Charge transfer with three strictly correlated electrons on 6 sites of a simple cubic lattice

A finite lattice model has three electrons, at most one per site. The sites are A (1,0,0), B (0,1,0), C (1,1,0), D (2,1,0), E (1,0,1), F (1,1,1). The Coulomb pair energy 120/r is rounded to w = 120, 85, 69, 60 at squared distances r² = 1, 2, 3, 4. For 0 ≤ x ≤ 0.6 the mean occupations are ρ = A 1 − x, B 0.3 + x, C 0.4, D 0.2 + x, E 0.5, F 0.6 − x. A plan is a mixture of configurations (lists of occupied sites) with these means, and V(x) is the least mean repulsion of any plan.

The pair energies are
   B   C   D   E   F
A 85 120  85 120  85
B    120  60  69  85
C        120  85 120
D             69  85
E                120

Lower bounds. For a potential u on the sites, let c be the least of repulsion minus summed u over the 20 configurations. Averaging over a plan gives V(x) ≥ c + Σ u_i ρ_i(x), a line of slope u_B + u_D − u_A − u_F. Each u below is optimal at the stated x, and a configuration that attains c is in brackets.
1. At x = 0, u = (63.5, 0, 63.5, 0, 70, 63.5) has c = 255 − 127 = 128 (ABF) and Σuρ = 162 − 127x, so V ≥ 290 − 127x.
2. At x = 0.6, u = (32, 26, 102, 26, 0, 32) has c = 230 − 84 = 146 (ABD) and Σuρ = 105 − 12x, so V ≥ 251 − 12x.
3. Lines 1 and 2 cross at x ≈ 0.34, where u = (57, 6, 76, 0, 25, 25) has c = 230 − 63 = 167 (ABD) and Σuρ = 116.7 − 76x, so V ≥ 283.7 − 76x.
4. Lines 1 and 3 cross at x ≈ 0.12, where u = (57, 0, 70, 0, 25, 25) has c = 230 − 57 = 173 (ABD) and Σuρ = 112.5 − 82x, so V ≥ 285.5 − 82x.
5. Lines 2 and 3 cross at x ≈ 0.51, where u = (32, 13, 89, 13, 0, 32) has c = 230 − 58 = 172 (ABD) and Σuρ = 93.3 − 38x, so V ≥ 265.3 − 38x.
6. Lines 3 and 5 cross at x ≈ 0.48, where u = (51, 0, 76, 0, 19, 19) has c = 230 − 51 = 179 (ABD) and Σuρ = 102.3 − 70x, so V ≥ 281.3 − 70x.

Upper bounds. At both ends, and wherever the highest line changes, a plan attains it:
x = 0: 0.4 ACE + 0.3 ABF + 0.2 ADF + 0.1 AEF costs 0.4·325 + 0.3·255 + 0.2·255 + 0.1·325 = 290.
Lines 1 and 4, x = 4.5/45 = 0.1: 0.4 ACE + 0.3 ABF + 0.2 ADF + 0.1 BDE costs 0.4·325 + 0.3·255 + 0.2·255 + 0.1·198 = 277.3.
Lines 4 and 3, x = 1.8/6 = 0.3: 0.3 BDE + 0.2 ABD + 0.2 ACE + 0.2 ACF + 0.1 ABF costs 0.3·198 + 0.2·230 + 0.2·325 + 0.2·325 + 0.1·255 = 260.9.
Lines 3 and 6, x = 2.4/6 = 0.4: 0.3 ABD + 0.3 BDE + 0.2 ACF + 0.1 ACE + 0.1 BCE costs 0.3·230 + 0.3·198 + 0.2·325 + 0.1·325 + 0.1·274 = 253.3.
Lines 6 and 5, x = 16/32 = 0.5: 0.4 ABD + 0.2 BCE + 0.2 BDE + 0.1 ACF + 0.1 CDE costs 0.4·230 + 0.2·274 + 0.2·198 + 0.1·325 + 0.1·274 = 246.3.
Lines 5 and 2, x = 14.3/26 = 0.55: 0.45 ABD + 0.25 BCE + 0.15 CDE + 0.1 BDE + 0.05 BDF costs 0.45·230 + 0.25·274 + 0.15·274 + 0.1·198 + 0.05·230 = 244.4.
x = 0.6: 0.4 ABD + 0.2 BCE + 0.2 BDE + 0.1 BCD + 0.1 CDE costs 0.4·230 + 0.2·274 + 0.2·198 + 0.1·300 + 0.1·274 = 243.8.
Mixing neighbouring plans attains it in between, so V is exact throughout. Its greatest sag below its end-to-end chord is 6, and relative to that the largest gap was 183% with 2 lines, 18% with 3, 17% with 4 and 8.4% with 5.

At a kink two potentials are optimal, so their difference stops a combination of counts n from fluctuating:
x | slope | in every optimal plan
0.1 | −127 → −82 | 13n(C) − 13n(A) − 77n(F) − 90n(E) = −90, and also n(EF) = 1
0.3 | −82 → −76 | n(BC) = 1
0.4 | −76 → −70 | n(CD) = 1
0.5 | −70 → −38 | n(AE) = 1
0.55 | −38 → −12 | n(BCD) = 2
For any bias b between −127 and −82, V(x) − bx is least at x = 0.1.